The order of the levels of a Woods–Saxon model of the protons in ²⁵²Cf

In the continuum in three dimensions, H = −21∇² + V(r), in MeV and fm, with V(r) = −58/(1 + e^(1.5(r − 8))). The spin–orbit term −0.7(ℓ·s)V′/r is added, and so is the field of a uniformly charged ball of radius 8, which is 140/r outside it. The parameters are round model values. A level's label starts with its number of radial nodes plus one. In what order do the bound levels come, as 98 spin-½ particles fill them, and how short a proof does each step have?

Bounds are rounded outwards (lower ones down, upper ones up), and each staircase's heights away from the curve that it bounds, sometimes with an extra margin. Gaps between levels come from the printed numbers.

At a fixed energy ε, the reduced radial function obeys w″ = Qw, with Q = ℓ(ℓ + 1)/r² + (U − ε)/21 and U the whole potential. By Sturm's theorem its zeros count the sector's levels below ε, and raising Q can only remove zeros. So a staircase above Q can prove that one level is below ε, and a staircase below Q that the next is above. The table lists consecutive levels from a validated integration, leaving out the deepest, with the running number of states. It then gives the gap to the next level, between the middles of their intervals and relative to the lower one's binding energy, a separating ε, and the fewest steps found for the two staircases, with at most 60 each and round radii.

level | E between | states | gap | ε | steps
1g7/2 | −11.70 and −11.69 | 58 | 19% | −10.6 | 23 + 33
2d5/2 | −9.489 and −9.488 | 64 | 3.1% | – | none found
1h11/2 | −9.199 and −9.198 | 76 | 14% | – | none found
2d3/2 | −7.952 and −7.951 | 80 | 8.7% | – | none found
3s1/2 | −7.264 and −7.263 | 82 | 32% | −6.1 | 13 + 19
1h9/2 | −4.924 and −4.923 | 92 | 33% | −4.1 | 33 + 31
1i13/2 | −3.3179 and −3.3178 | 106 | 0.60% | – | none found
2f7/2 | −3.2981 and −3.2980 | 114 | 76% | −2.1 | 40 + 36
2f5/2 | −0.8023 and −0.8022 | 120 | 55% | – | none found
3p3/2 | −0.3578 and −0.3577 | 124 | – | – | –
In this model the 98 particles leave eight places free in 1i13/2.

One of these pairs of staircases is written out below. On a step of height ±k², let a be k times its length. Then y = w′/w becomes k(y + k tanh a)/(k + y tanh a) for +k², and k(y − k tan a)/(k + y tan a) for −k². w starts at zero, and the last step adds a zero if it's entered with y < −k. A wall is an infinitely high step, which starts w at zero or ends the count. Each row gives the radius where a step ends, its height (proved in interval arithmetic), a, the new y and the zeros so far. The proof itself uses unrounded a and y.

For 3s1/2 < −6.1, ℓ = 0 and ℓ·s = 0, and a staircase above Q must give at least three zeros:
r | height | a | y | zeros
3.8 | −1.22 | 4.197 | 0.6253 | 1
6.1 | −1.31 | 2.632 | 1.819 | 2
6.7 | −1.16 | 0.6462 | 0.4427 | 2
7 | −1.03 | 0.3045 | 0.1089 | 2
7.2 | −0.91 | 0.1908 | −0.07376 | 2
7.4 | −0.77 | 0.1755 | −0.2328 | 2
7.6 | −0.61 | 0.1562 | −0.3734 | 2
7.8 | −0.44 | 0.1327 | −0.4994 | 2
8 | −0.25 | 0.1000 | −0.6108 | 2
8.2 | −0.07 | 0.05292 | −0.7118 | 2
8.6 | 0.27 | 0.2078 | −0.8416 | 2
9 | 0.53 | 0.2912 | −0.9447 | 2
∞ | 0.87 | – | k ≈ 0.9327 | 3

For 1h9/2 > −6.1, ℓ = 5 and ℓ·s = −3, and a staircase below Q must give no zeros:
r | height | a | y | zeros
3.3 | 1.467 | 3.997 | 1.212 | 0
3.8 | 0.771 | 0.4390 | 1.003 | 0
4.2 | 0.38 | 0.2466 | 0.8268 | 0
4.5 | 0.152 | 0.1170 | 0.6995 | 0
4.8 | −0.033 | 0.05450 | 0.5699 | 0
5.1 | −0.181 | 0.1276 | 0.4397 | 0
5.4 | −0.297 | 0.1635 | 0.3087 | 0
5.7 | −0.38 | 0.1849 | 0.1768 | 0
6.7 | −0.435 | 0.6595 | −0.2770 | 0
6.9 | −0.36 | 0.1200 | −0.3699 | 0
7.1 | −0.286 | 0.1070 | −0.4616 | 0
7.3 | −0.186 | 0.08626 | −0.5498 | 0
7.5 | −0.061 | 0.04940 | −0.6315 | 0
7.7 | 0.084 | 0.05797 | −0.7035 | 0
8 | 0.242 | 0.1476 | −0.7988 | 0
8.3 | 0.483 | 0.2085 | −0.8589 | 0
8.9 | 0.702 | 0.5027 | −0.8965 | 0
12.5 | 1.009 | 3.616 | 0.9792 | 0
∞ | 0.29 | – | k ≈ 0.5385 | 0